Choosing moments to bound the energy of guanine in the Hubbard model

The molecule is C₅H₅N₅O, with the SMILES NC1=NC2=C(N=CN2)C(=O)N1. Its 11 heavy atoms, numbered in that order, have one π orbital each, and the 12 bonds are 1–2–…–8, 9–10, 2–11, 4–8, 5–9 and 9–11. The Hamiltonian is H = −t Σ hᵢⱼ + Σ εᵢnᵢ + U Σ nᵢ↑nᵢ↓, where hᵢⱼ = Σσ (c†ᵢσ cⱼσ + h.c.) hops along a bond. Here t = 1 and U = 4, so energies are in units of t. The site energy εᵢ is −3.5 on nitrogens 1, 8 and 11, −0.5 on nitrogens 3 and 6, −1 on oxygen 10, and 0 elsewhere.

E₀ is the lowest energy of this finite lattice model with 14 π electrons. Which of eight families of constraints raise a lower bound on it most cheaply?

Bounds are rounded outwards (lower ones down, upper ones up). Unless stated otherwise, gaps and percentages come from the printed numbers.

The Hückel levels are −4.202, −4.051, −3.625, −1.947, −1.552, −1.369, −0.519, 0.679, 0.847, 1.248 and 1.991, so 14 free electrons close a shell below a gap of 1.198, at a total of −34.53. With the interaction, the best determinant found, which breaks spin symmetry with |n↑ − n↓| up to 0.80, gives E₀ ≤ −15.768, and a Lanczos vector of spin 0 over 108,900 determinants gives E₀ ≤ −16.943. Their difference, 1.175, serves as the correlation energy.

A ground state makes the matrix ⟨A†B⟩ positive semidefinite for A, B in any list of operators, and has ⟨A†(Σnᵢ − 14)⟩ = 0, so the least ⟨H⟩ under these conditions is a lower bound. The first list has 1, cᵢσ, nᵢ, nᵢ↑nᵢ↓, cᵢ↑cᵢ↓, the spins Sᵢ and their adjoints. Averaging over spin rotations leaves 407 unknown moments, and the bound is −22.071. No state has the optimal moments found. They make atom 9 empty, single and double with probabilities p₀ = 0.000, p₁ = 1.000 and p₂ = 0.000, for which Cauchy–Schwarz limits √(⟨h₅₉⟩² + ⟨h₉,₁₀⟩² + ⟨h₉,₁₁⟩²) to √(8p₁)(√p₀ + √p₂) = 0.00, yet they have √(0.929² + 1.558² + 0.616²) = 1.92.

At atom 2 the equations of motion are
  [c₂↑, H] = −c₁↑ − c₃↑ − c₁₁↑ + 4n₂↓c₂↑,
  [n₂↓c₂↑, H] = 4n₂↓c₂↑ − (n₂↓c₁↑ − S⁻₂c₁↓ + c†₁↓c₂↑c₂↓) − (n₂↓c₃↑ − S⁻₂c₃↓ + c†₃↓c₂↑c₂↓) − (n₂↓c₁₁↑ − S⁻₂c₁₁↓ + c†₁₁↓c₂↑c₂↓).
They suggest some of these eight candidates, each taken together with adjoints, spin-rotated images and i ↔ j:
- Hubbard operators: nᵢ↓cᵢ↑ on the 11 atoms
- bond hops: c†ᵢσ cⱼσ′ on the 12 bonds
- spin-dressed electrons: Sᶻᵢcⱼ↑ + S⁻ᵢcⱼ↓ on the 12 bonds
- charge-dressed electrons: nᵢcⱼ↑ on the 12 bonds
- pair-dressed holes: c†ⱼ↓cᵢ↑cᵢ↓ on the 12 bonds
- spin twists: Sᵢ×Sⱼ on the 12 bonds
- assisted hops: Σσ (nᵢ,−σ − ½)c†ᵢσ cⱼσ on the 12 bonds
- three-site density matrices: ρ ⪰ 0 on the 17 connected triples

Each round tries every candidate left. The table gives the share of the remaining gap that it closes, and in brackets the moments that it adds. Of those that close at least 2% and a third of the round's largest share, the best per added moment is kept. A row ends when its family is kept, and too large means over 3500 moments. Nothing tried in round 5 reaches 2%, so we stop there. Figures for sets whose bounds aren't printed use unrounded values.

candidate | round 1 | round 2 | round 3 | round 4 | round 5
Hubbard operators | 86% (165)
bond hops | 78% (595) | 15% (571) | 10% (520) | 0.4% (418) | too large
spin-dressed electrons | 0% (499) | 64% (679)
charge-dressed electrons | 53% (499) | 28% (679) | 19% (1088) | 13% (884) | too large
pair-dressed holes | 51% (470) | 9% (662) | 11% (1071) | 16% (884)
spin twists | 0% (66) | 0% (66) | 7% (66) | 0% (49) | 0% (49)
assisted hops | 47% (1047) | 6% (994) | 3% (994) | 1% (688) | too large
three-site density matrices | 77% (1243) | 33% (1156) | 30% (969)

round | added | moments | largest block | seconds for the kept set | E₀ ≥ | gap/correlation energy
1 | Hubbard operators | 572 | 22 | 0.3 | −17.686 | 63%
2 | spin-dressed electrons | 1251 | 46 | 2.3 | −17.213 | 23%
3 | three-site density matrices | 2220 | 46 | 11 | −17.131 | 16%
4 | pair-dressed holes | 3104 | 70 | 17 | −17.101 | 13%

The spin-dressed electrons work together with the Hubbard operators: they raise the bound by under 0.001 in round 1, but by 0.473 in round 2. Once the Hubbard operators are in, the gain from bond hops falls from 3.996 to 0.111. Leaving one family out of the final set multiplies its gap by 3.3 (Hubbard operators), 2.4 (spin-dressed electrons), 1.53 (three-site density matrices) and 1.19 (pair-dressed holes).

Here are some uncertified moments of the optima found, beside the trial state's. Spin correlations are left out where the energy needn't fix them yet.

moment | round 1 | round 2 | round 4 | trial state
⟨n₁⟩ | 1.895 | 1.908 | 1.909 | 1.910
⟨n₂⟩ | 1.004 | 1.003 | 1.001 | 0.991
⟨n₃⟩ | 1.099 | 1.128 | 1.133 | 1.135
⟨n₄⟩ | 1.017 | 1.025 | 1.022 | 1.020
⟨n₅⟩ | 1.056 | 1.036 | 1.041 | 1.043
⟨n₆⟩ | 1.115 | 1.104 | 1.106 | 1.109
⟨n₇⟩ | 1.019 | 1.020 | 1.017 | 1.013
⟨n₁↑n₁↓⟩ | 0.895 | 0.909 | 0.909 | 0.910
⟨n₂↑n₂↓⟩ | 0.093 | 0.124 | 0.125 | 0.124
⟨n₃↑n₃↓⟩ | 0.156 | 0.190 | 0.195 | 0.200
⟨n₄↑n₄↓⟩ | 0.113 | 0.138 | 0.140 | 0.147
⟨n₅↑n₅↓⟩ | 0.148 | 0.146 | 0.153 | 0.161
⟨n₆↑n₆↓⟩ | 0.176 | 0.172 | 0.176 | 0.183
⟨n₇↑n₇↓⟩ | 0.096 | 0.115 | 0.117 | 0.120
⟨h₁₂⟩ | 0.642 | 0.585 | 0.581 | 0.583
⟨h₂₃⟩ | 1.119 | 1.242 | 1.244 | 1.311
⟨h₂,₁₁⟩ | 0.662 | 0.612 | 0.613 | 0.585
⟨h₃₄⟩ | 0.974 | 0.861 | 0.842 | 0.747
⟨h₄₅⟩ | 0.942 | 1.053 | 1.083 | 1.152
⟨h₄₈⟩ | 0.676 | 0.686 | 0.687 | 0.685
⟨h₅₆⟩ | 0.982 | 0.914 | 0.897 | 0.853
⟨S₁·S₂⟩ | – | −0.031 | −0.031 | −0.033
⟨S₂·S₃⟩ | – | −0.415 | −0.400 | −0.427
⟨S₂·S₁₁⟩ | – | −0.041 | −0.045 | −0.039
⟨S₃·S₄⟩ | – | −0.226 | −0.192 | −0.137
⟨S₄·S₅⟩ | – | −0.330 | −0.306 | −0.323
⟨S₄·S₈⟩ | – | −0.056 | −0.055 | −0.058

With the multipliers checked in interval arithmetic, the families kept give −17.101 ≤ E₀ ≤ −16.943.